Jaynes–Cummings–Hubbard model on the chain at filling 1/2

Each site of the infinite chain holds any number of photons a, and one two-level atom with lowering operator σ, so that n = a†a + σ†σ counts excitations. A site has 2 neighbours.
H = −Σ_⟨ij⟩ K_ij + Σ u_i, with K_ij = a_i†a_j + h.c. and u = −3σ†σ − 6(a†σ + σ†a).
Bound e, the lowest energy per site at mean density ⟨n⟩ = 1/2.

Bounds and percentage ranges are rounded outwards (lower ends down, upper ends up), and the tail's coefficients down. Gaps and other percentages come from the printed numbers.

Anderson's bound writes H as a sum of overlapping cluster Hamiltonians h, each at least its lowest level. A chemical potential handles the density: replacing u by v = u + 8n shifts e by 4. Each h conserves N = Σ n, so small N can be diagonalized (levels at or near the minimum are rounded down, to certified floors). For the tail of large N, h is bounded by a sum of one-site floors, since ±K_ij ≤ n_i + n_j, and a tangent to the lower polariton, −3/2 − √(9/4 + 36n), gives u ≥ −289/56 − (18/7)n.
A bond has h = −K₁₂ + ½(v₁ + v₂). On |σ, σ⟩, |a, σ⟩, |a, a⟩, |aσ, 0⟩, |a², 0⟩ (symmetrized) it is [5, −3√2, 0, 0, 0; −3√2, 13/2, −3√2, −1, 0; 0, −3√2, 8, 0, −2; 0, −1, 0, 13/2, −3√2; 0, 0, −2, −3√2, 8]. For N = 0…2 the lowest levels are 0, −0.2604, −0.0525. For whole n the floor is (12/7)n − 289/112 ≥ 1.7n − 289/112 on each end, so h ≥ 1.7N − 289/56, which is at least −0.06072 from N = 3 on. So e ≥ −4 − 0.2604 ≥ −4.2604.

For the star of bonds around a site, let h be 0.5u + 4.01n at the centre, plus the mean of 0.5u + 4.01n − K over its 2 neighbours. For N = 0…5 the lowest levels are 0, −0.1733, −0.1718, 0.0355, 0.9489, 1.9872. For whole n the floor is 1.7242n − 289/112 ≥ 0.85n − 289/112 on the centre and 0.86214n − 289/224 ≥ 0.85n − 289/224 on each of 2 tips, so h ≥ 0.85N − 289/56, which is at least −0.06072 from N = 6 on. The stars add up to H with u replaced by u + 8.02n, so e ≥ −4.01 − 0.1733 ≥ −4.1833.

Trial states bound e from above. The best Gutzwiller product of one-site states that was found has probabilities P(0), P(1), … ≈ 0.513, 0.474, 0.013, <0.001, … with |⟨a⟩| = 0.42 and |⟨σ⟩| = 0.41. From its unrounded amplitudes, on-site energy −3.7538 and hopping −0.3522 give e ≤ −4.1060. Products of clusters of 2 sites, holding 1/2 of the bonds, give −4.1220. Matrix-product states of bond dimension 2, 4, 8 and 12 give −4.1472, −4.1519, −4.1525 and −4.1525.

In the table, a cluster's bonds first have equal weights within a class, each with its share of its ends. Then each u, n and bond gets its own weight. The chemical potential is optimized for every entry. Sectors up to the listed N are certified one by one, on symmetric states, which hold the lowest level by Perron–Frobenius. An asterisk means that the tail's floor is reached, so a higher N could do better. Gaps from the reweighted bounds to −4.1525 are relative to T = 0.382, the size of the hopping energy in the matrix-product state.
clusters | sites | N ≤ | states in the largest sector | e ≥ (equal) | e ≥ (reweighted) | gap | seconds
bonds | 2 | 18 | 37 | −4.2604 | −4.2604 | 28% | 0.05
stars | 3 | 5 | 56 | −4.1826 | −4.1826 | 7.9% | 0.1
4 consecutive sites | 4 | 12 | 2348 | −4.1868 | −4.1808 | 7.4% | 0.8
5 consecutive sites | 5 | 15 | 34614 | −4.1696 | −4.1661* | 3.6% | 8
6 consecutive sites | 6 | 13 | 104910 | −4.1842* | −4.1679* | 4.0% | 27
7 consecutive sites | 7 | 12 | 298609 | −4.6687* | −4.1637* | 2.9% | 80

For the 7 consecutive sites, leaving the weights of n, of u or of the bonds unoptimized gives −4.1707, −4.1739 or −4.1654. With all weights free, also making equivalent sites agree on every P(n) up to n = 4 gives −4.1605. Thus −4.1605 ≤ e ≤ −4.1525, and the Gutzwiller bound is too high by 12% to 15% of T.

With the hopping scaled by s, using reweighted 4 consecutive sites:
s | e ≥ | Gutzwiller e ≤
1/4 | −3.9138 | −3.8935
1/2 | −3.9940 | −3.9536
3/4 | −4.0831 | −4.0240
5/4 | −4.2869 | −4.2002
3/2 | −4.4012 | −4.3064
2 | −4.6529 | −4.5519
As e is concave in s, the true hopping energy at s = 1 is at least (−4.4012 + 4.1525)/0.5 = −0.4974 and at most (−4.1525 + 3.9138)/0.75 < −0.3182.